Bazley's projection for a perturbed oscillator in two dimensions

(a) A particle in two dimensions has H = −∇² + V with V = V₀ + P, V₀ = r²/4 and P = 4/(r⁴ + 4) (ħ²/2m = 1). E₀ is its lowest energy. Bound E₀ from below using only matrix elements of 1/P.
(b) As in (a), with V₀ = 4r².

Bounds are rounded outwards (lower ones down, upper ones up). Gaps and percentages come from the rounded numbers as printed.

(a) The ground state has no node, so work among radial states. Here ∇²ψ = ψ″ + ψ′/r, with weight r.

With V₀ alone the levels are eₙ = (1/2)(4n + 2), so E₀ ≥ 1. As P > 0, Cauchy–Schwarz gives P ≥ Σ|φᵢ⟩(M⁻¹)ᵢⱼ⟨φⱼ| over the first few eigenfunctions, with Mᵢⱼ = (φᵢ, φⱼ/P). This leaves all other levels unmoved. Here 1/P = r⁴/4 + 1. In units of ‖φ₀‖², integrals are averages over e^(−r²/2), with ⟨rⁿ⁺²⟩/⟨rⁿ⟩ = n + 2.

Start with φ₀ = e^(−r²/4):
  M₀₀ = ⟨1 + r⁴/4⟩ = 1 + 2 = 3
The lowest level moves to 1 + 1/3 = 4/3, which is under e₁ = 3 and so bounds E₀.

Add φ₁ = (1 − r²/2)e^(−r²/4), of energy 3 and squared norm 1:
  M₀₁ = ⟨1 − r²/2 + r⁴/4 − r⁶/8⟩ = 1 − 1 + 2 − 6 = −4
  M₁₁ = ⟨1 − r² + r⁴/2 − r⁶/4 + r⁸/16⟩ = 1 − 2 + 4 − 12 + 24 = 15
On this span the operator is diag(e) + M⁻¹diag(‖φ‖²) = [[44/29, 4/29], [4/29, 90/29]]. Its characteristic equation 29E² − 134E + 136 = 0 has no root below 1.505, which is under e₂ = 5 and so bounds E₀.

Add φ₂ = (1 − r² + r⁴/8)e^(−r²/4), of energy 5 and squared norm 1:
  M₀₂ = ⟨1 − r² + 3r⁴/8 − r⁶/4 + r⁸/32⟩ = 1 − 2 + 3 − 12 + 12 = 2
  M₁₂ = ⟨1 − 3r²/2 + 7r⁴/8 − 7r⁶/16 + 5r⁸/32 − r¹⁰/64⟩ = 1 − 3 + 7 − 21 + 60 − 60 = −16
  M₂₂ = ⟨1 − 2r² + 3r⁴/2 − 3r⁶/4 + 21r⁸/64 − r¹⁰/16 + r¹²/256⟩ = 1 − 4 + 12 − 36 + 126 − 240 + 180 = 39
On this span the operator is diag(e) + M⁻¹diag(‖φ‖²) = [[888/559, 124/559, 34/559], [124/559, 1790/559, 40/559], [34/559, 40/559, 2824/559]]. Its characteristic equation 559E³ − 5502E² + 16340E − 14216 = 0 has no root below 1.557, which is under e₃ = 7 and so bounds E₀.

Upper bound. Take ψ = (4 + r⁴)φ with φ = e^(−r²/2), where the prefactor cancels the denominator of P. Averaging over the normalized φ², ⟨rⁿ⁺²⟩/⟨rⁿ⟩ = (n + 2)/2, so ⟨r²⟩ = 1, ⟨r⁴⟩ = 2, ⟨r⁶⟩ = 6, ⟨r⁸⟩ = 24 and ⟨r¹⁰⟩ = 120. Then
  norm = ⟨r⁸ + 8r⁴ + 16⟩ = 24 + 16 + 16 = 56
  kinetic = ⟨r¹⁰ − 8r⁸ + 24r⁶ − 32r⁴ + 16r²⟩ = 120 − 192 + 144 − 64 + 16 = 24
  potential = ⟨r¹⁰/4 + 2r⁶ + 4r⁴ + 4r² + 16⟩ = 30 + 12 + 8 + 4 + 16 = 70
and E₀ ≤ (24 + 70)/56 = 47/28 < 1.679.

So 1.557 ≤ E₀ ≤ 1.679, a gap of 21% of the shift that P causes (0.575). Numerically (uncertified) E₀ ≈ 1.5745. On the same scale the lower bounds 1.000, 1.333, 1.505 and 1.557 miss it by 100%, 42%, 12% and 3.0%, and the upper by 18%.

(b) With V₀ alone the levels are eₙ = 2(4n + 2), so E₀ ≥ 4. Here 1/P = r⁴/4 + 1. In units of ‖φ₀‖², integrals are averages over e^(−2r²), with ⟨rⁿ⁺²⟩/⟨rⁿ⟩ = (n + 2)/4.

Start with φ₀ = e^(−r²):
  M₀₀ = ⟨1 + r⁴/4⟩ = 1 + 1/8 = 9/8
The lowest level moves to 4 + 8/9 = 44/9, which is under e₁ = 12 and so bounds E₀.

Add φ₁ = (1 − 2r²)e^(−r²), of energy 12 and squared norm 1:
  M₀₁ = ⟨1 − 2r² + r⁴/4 − r⁶/2⟩ = 1 − 1 + 1/8 − 3/8 = −1/4
  M₁₁ = ⟨1 − 4r² + 17r⁴/4 − r⁶ + r⁸⟩ = 1 − 2 + 17/8 − 3/4 + 3/2 = 15/8
On this span the operator is diag(e) + M⁻¹diag(‖φ‖²) = [[644/131, 16/131], [16/131, 1644/131]]. Its characteristic equation 131E² − 2288E + 8080 = 0 has no root below 4.91407, which is under e₂ = 20 and so bounds E₀.

Add φ₂ = (1 − 4r² + 2r⁴)e^(−r²), of energy 20 and squared norm 1:
  M₀₂ = ⟨1 − 4r² + 9r⁴/4 − r⁶ + r⁸/2⟩ = 1 − 2 + 9/8 − 3/4 + 3/4 = 1/8
  M₁₂ = ⟨1 − 6r² + 41r⁴/4 − 11r⁶/2 + 5r⁸/2 − r¹⁰⟩ = 1 − 3 + 41/8 − 33/8 + 15/4 − 15/4 = −1
  M₂₂ = ⟨1 − 8r² + 81r⁴/4 − 18r⁶ + 9r⁸ − 4r¹⁰ + r¹²⟩ = 1 − 4 + 81/8 − 27/2 + 27/2 − 15 + 45/4 = 27/8
On this span the operator is diag(e) + M⁻¹diag(‖φ‖²) = [[7320/1489, 184/1489, 4/1489], [184/1489, 18836/1489, 280/1489], [4/1489, 280/1489, 30304/1489]]. Its characteristic equation 1489E³ − 56460E² + 624848E − 1883840 = 0 has no root below 4.91407, which is under e₃ = 28 and so bounds E₀.

Upper bound. Take ψ = (4 + 3r² + r⁴ + 3r⁶/4)φ with φ = e^(−7r²/4), where the prefactor cancels the denominator of P. Averaging over the normalized φ², ⟨rⁿ⁺²⟩/⟨rⁿ⟩ = (n + 2)/7, so ⟨r²⟩ = 2/7, ⟨r⁴⟩ = 8/49, ⟨r⁶⟩ = 48/343, ⟨r⁸⟩ = 384/2401, ⟨r¹⁰⟩ = 3840/16807, ⟨r¹²⟩ = 46080/117649 and ⟨r¹⁴⟩ = 92160/117649. Then
  norm = ⟨9r¹²/16 + 3r¹⁰/2 + 11r⁸/2 + 12r⁶ + 17r⁴ + 24r² + 16⟩ = 25920/117649 + 5760/16807 + 2112/2401 + 576/343 + 136/49 + 48/7 + 16 = 3382952/117649
  kinetic = ⟨441r¹⁴/64 − 21r¹²/4 + 281r¹⁰/8 + 29r⁸ + 105r⁶/4 + 104r⁴ + 64r²⟩ = 12960/2401 − 34560/16807 + 134880/16807 + 11136/2401 + 180/49 + 832/49 + 128/7 = 923436/16807
  potential = ⟨9r¹⁴/4 + 6r¹² + 22r¹⁰ + 201r⁸/4 + 74r⁶ + 109r⁴ + 88r² + 16⟩ = 207360/117649 + 276480/117649 + 84480/16807 + 19296/2401 + 3552/343 + 872/49 + 176/7 + 16 = 1453304/16807
and E₀ ≤ (923436/16807 + 1453304/16807)/(3382952/117649) < 4.91795.

So 4.91407 ≤ E₀ ≤ 4.91795, a gap of 0.42% of the shift that P causes (0.915). Numerically (uncertified) E₀ ≈ 4.914827. On the same scale the lower bounds 4.00000, 4.88888, 4.91407 and 4.91407 miss it by 100%, 2.8%, 0.083% and 0.083%, and the upper by 0.34%.